Quantum Max Cut on a graph with 8 vertices and 13 edges

On 8 qubits, hᵢⱼ = (1 − SWAPᵢⱼ)/2 projects on a singlet. Bound the top eigenvalue λ of Σ hᵢⱼ over the 13 edges 1–2, 1–4, 1–5, 2–3, 2–7, 3–4, 3–7, 4–5, 5–6, 5–8, 6–7, 6–8, 7–8.

Bounds are rounded outwards (lower ones down, upper ones up). Percentages come from the printed bounds, and the share of λ that the matching achieves is rounded down.

Any state's score bounds λ from below. A maximum cut, {1,3,6,8} | {2,4,5,7}, misses 2–7, 4–5, 6–8, and scores 10/2 as a product state. Singlets on the matching 1–4, 2–3, 5–8, 6–7 leave 1/4 on the other edges, and score 4 + 9/4 = 6.25.

From above, a star of d edges has Σh ≤ (d+1)/2, so the positive parts of 2⟨h⟩ − 1 form a fractional matching. Its dual, yᵢ + yⱼ ≥ 1 with y = 1/2 on every vertex, gives λ ≤ (13 + 4)/2 = 8.5.

Squares of Hermitian operators are nonnegative, and expand by h² = h and {hᵢⱼ, hᵢₖ} = (hᵢⱼ + hᵢₖ − hⱼₖ)/2. Images are under the 8 symmetries generated by (6 8), (1 2)(3 4)(5 7) and (1 3)(2 4)(5 7).
  (10 − 6h₁₂ − 5h₁₄ − 4h₁₅)² = 100 − 57h₁₂ − 50h₁₄ − 42h₁₅ − 15h₂₄ − 12h₂₅ − 10h₄₅, weight 8, 4 images
  (6 − 2(h₁₅ + h₄₅) − 3(h₅₆ + h₅₈))² = 36 − 12(h₁₅ + h₄₅) − 16.5(h₅₆ + h₅₈) − 2h₁₄ − 3(h₁₆ + h₁₈ + h₄₆ + h₄₈) − 4.5h₆₈, weight 38, 2 images
  (3 − 2(h₁₄ + h₁₅ + h₄₅))² = 9 − 6(h₁₄ + h₁₅ + h₄₅), weight 7, 2 images
  (3 − 2(h₅₆ + h₅₈ + h₆₈))² = 9 − 6(h₅₆ + h₅₈ + h₆₈), weight 48, 2 images
The weighted sum is ≥ 0, with constant 4×8×100 + 2×38×36 + 2×7×9 + 2×48×9 = 6926. Dropping non-edges, each coefficient of −h should reach 915:
  1–2, 3–4: 2×8×57 = 912, short by 3 each
  1–4, 2–3: 2×8×50 + 38×2 + 7×6 = 918
  1–5, 2–7, 3–7, 4–5: 8×42 + 8×10 + 38×12 + 7×6 = 914, short by 1 each
  5–6, 5–8, 6–7, 7–8: 38×16.5 + 48×6 = 915
  6–8: 2×38×4.5 + 2×48×6 = 918
Since h ≤ 1, λ ≤ (6926 + 10)/915 < 7.5804.

Diagonalization certifies 7.04606 ≤ λ ≤ 7.04607. Measured from the lower end, the stars are 21% off and these squares 7.6%. At level k of a hierarchy, a semidefinite program finds the best sum of squares of degree-k polynomials in Paulis or swaps:
  Pauli level 1 (9 moments): λ ≤ 8.8751, 26% off
  swap level 1 (54 moments): λ ≤ 7.1418, 1.4% off
  Pauli level 2 (54 moments): λ ≤ 7.0588, 0.18% off
  swap level 1 plus products of two edges (119 moments, 0.3 s): λ ≤ 7.04607, <0.001% off

Uncertified ⟨h⟩ at swap level 1 (in brackets, the top eigenstate), for one edge of each symmetry class: 0.80 (0.78) on 1–2, 0.63 (0.71) on 1–4, 0.35 (0.28) on 1–5, 0.68 (0.74) on 5–6, 0.13 (0.00) on 6–8. The relaxation puts 4.046 on the 10 pairs within {1…5}, where a total spin ≥ 1/2 allows (5 − 1)(5 + 3)/8 = 4. That constraint with its symmetry images gives 7.1089, closing 34% of the gap.

Total spin 4 scores 0. For each lower total spin S, the top eigenvalue, and its bound from swap level 1 with ⟨hS²⟩ = S(S+1)⟨h⟩ imposed:
  S = 3, irrep [7,1], dimension 8 − 1 = 7: x/2 ≈ 2.781, where x² − 7x + 8 = 0; bound 2.828
  S = 2, irrep [6,2], dimension 28 − 8 = 20: 5.086; bound 5.189
  S = 1, irrep [5,3], dimension 56 − 28 = 28: x/2 ≈ 6.398, where x³ − 26x² + 211x − 538 = 0; bound 6.610
  S = 0, irrep [4,4], dimension 70 − 56 = 14: x/2 ≈ 7.046, where x⁴ − 35x³ + 428x² − 2132x + 3560 = 0; bound 7.108
Only S = 0 has a bound reaching λ.

By the printed squares alone, the matching achieves 6.25/7.5804 ≥ 82.4% of λ.